Seven spin-½ electrons on Haldane's sphere at 2l = 7 with V₀, V₁ and V₂ repulsion, total spin 5/2

N = 7 spin-½ electrons share the 8 orbitals of one Landau level on a sphere, a finite shell with l = 7/2. That is one flux quantum above the value 2l = N − 1 of the ferromagnetic ν = 1 state. With n_m the number of pairs of angular momentum 2l − m (spin triplets for odd m, singlets otherwise), and Haldane's pseudopotentials V_m as coefficients,
H = n₀ + n₁ + n₂.
Bound the lowest energy E with total spin S = 5/2.

After allowing for any numerical error, bounds are rounded outwards (lower ones down, upper ones up), and the certificate's constant down. Gaps come from the printed numbers.

The 8 numbers n_m ≥ 0 sum to 21, of which S(S + 1)/2 + 3N(N − 2)/8 = 35/2 are triplets. Spread evenly over the pair states they give 10.653, the mean energy of all 216 states with S = S_z = 5/2. The best S = 5/2 vector in 22 occupation states (10 ms) gives E ≤ 8.906. Gaps to the upper bound are given as shares of the 1.747 gained below that mean.

Minimizing ⟨H⟩ over mean n_m, under conditions that every state obeys, bounds E from below. The rank-k density multipole has the square G_k = 7 + 2 Σ R_k(m) n_m ≥ 0, where the 6j symbol in R_k(m) = 8(−1)^m{7/2 7/2 7−m; 7/2 7/2 k} makes it a polynomial in x = (7 − m)(8 − m)/31.5 − 1: R₁ = x, R₂ = (63 x² + 2 x − 21)/40. The spin density gives G′_k = 21 + 2 (Σ_triplet − 3 Σ_singlet) R_k n_m ≥ 0.
With G₁ alone, the minimum 3.738 has n₀ = 3.5, n₁ = 21/88 and n₃ ≈ 17.26, where R₁ ≈ 0.778, 0.333, −0.365 and G₁ = 0.
With G₁ and G₂ alone, the minimum 4.215 has n₀ = 3.5, n₁ = 63/88, n₃ ≈ 16.26 and n₇ = 0.525, where R₂ ≈ 0.467, −0.333, −0.333, 1.000 and G₁ = G₂ = 0.
With G₁, …, G₅ alone, the minimum 5.996 has n₀ = 3.5, n₁ ≈ 2.50, n₃ = 126/11 and n₅ ≈ 3.55, where R₅ ≈ 0.016, −0.124, −0.446, 0.524 and G₁ = G₅ = 0.
With G₁, …, G₆ alone, the minimum 6.984 has n₀ = 3.5, n₁ ≈ 3.48, n₃ ≈ 9.32, n₅ ≈ 3.76 and n₇ ≈ 0.940, where R₆ ≈ 0.002, −0.026, −0.333, −0.333, 1.000 and G₁ = G₅ = G₆ = 0.
Each row gives the bound, and the multipole that its minimum violates most (relative to its constant term), both from unrounded n_m.
conditions | E ≥ | gap | worst multipole | time
G_k, k ≤ 1 | 3.738 | 296% | G₅ = −8.3 | <1 ms
G_k, k ≤ 2 | 4.215 | 269% | G₅ = −8.6 | <1 ms
G_k, k ≤ 3 | 4.215 | 269% | G₅ = −8.6 | <1 ms
G_k, k ≤ 4 | 4.215 | 269% | G₅ = −8.6 | <1 ms
G_k, k ≤ 5 | 5.996 | 167% | G₆ = −3.1 | <1 ms
G_k, k ≤ 6 | 6.984 | 110% | G′₁ = −7.8 | <1 ms
all G_k, G′_k | 6.995 | 109% | all ≥ 0 | 2 ms

A rounded certificate for the full linear program subtracts
0.4742 G₁ + 0.218 G₅ + 0.3171 G₆ + 0.0015 G′₁ + 0.4924 (triplets − 35/2)
from H, leaving the constant 1.52040 and pair energies ≥ 0.26048. So E ≥ 21·0.26048 + 1.52040 ≥ 6.990. The best trial state's excess of 1.916 over that sits, by unrounded values, in n₂ (31%), n₆ (29%), G₆ (19%) and G₅ (18%), with the other 3% in smaller terms. The unrounded certificate, which isn't printed, proves the stronger 6.995.

For cubic O, O†O + OO† has no three-body part, so it constrains the n_m too. Its positivity for O = a†a†a† (T1: 16 blocks up to 3×3, 30 ms) gives 7.283 (gap 93%). Adding O = a†a†a (T2: 21 blocks up to 8×8, 70 ms) gives 7.894 (gap 58%). In all, 7.894 ≤ E ≤ 8.906, with the lower bound from the run with T2, whose own certificate isn't printed.

The mean n_m at each optimum, and the structure factor from all the unrounded n_m (uncertified):
m | x | spread evenly | linear program | + T1, T2 | best trial
0 | 0.78 | 1.46 | 2.80 | 1.80 | 1.21
1 | 0.33 | 8.13 | 4.19 | 5.60 | 6.60
2 | −0.05 | 1.07 | 0 | 0.49 | 1.10
3 | −0.37 | 5.63 | 9.50 | 8.31 | 7.43
4 | −0.62 | 0.68 | 0.70 | 1.20 | 0.54
5 | −0.81 | 3.13 | 3.30 | 3.28 | 2.98
6 | −0.94 | 0.29 | 0 | 0.004 | 0.65
7 | −1.00 | 0.63 | 0.51 | 0.31 | 0.50
G_k/7 for k = 1, …, 7, linear program: 0, 0.66, 1.63, 0.70, 0, 0, 0.26.
+ T1, T2: 0.00, 0.39, 1.33, 0.46, 0.20, 0.14, 0.38.
Best trial: 0.01, 0.36, 0.79, 0.63, 0.23, 0.16, 0.49.

The same conditions, spin by spin:
S | E ≥ | E ≤
1/2 | 6.926 | 7.502
3/2 | 7.278 | 8.485
5/2 | 7.894 | 8.906
7/2 | 8.906 | 9.751
The ground state must have S = 1/2 or 3/2. A Zeeman term −B S_z forces S = 7/2 when B > 1.857, and can't when 0 ≤ B < 0.468.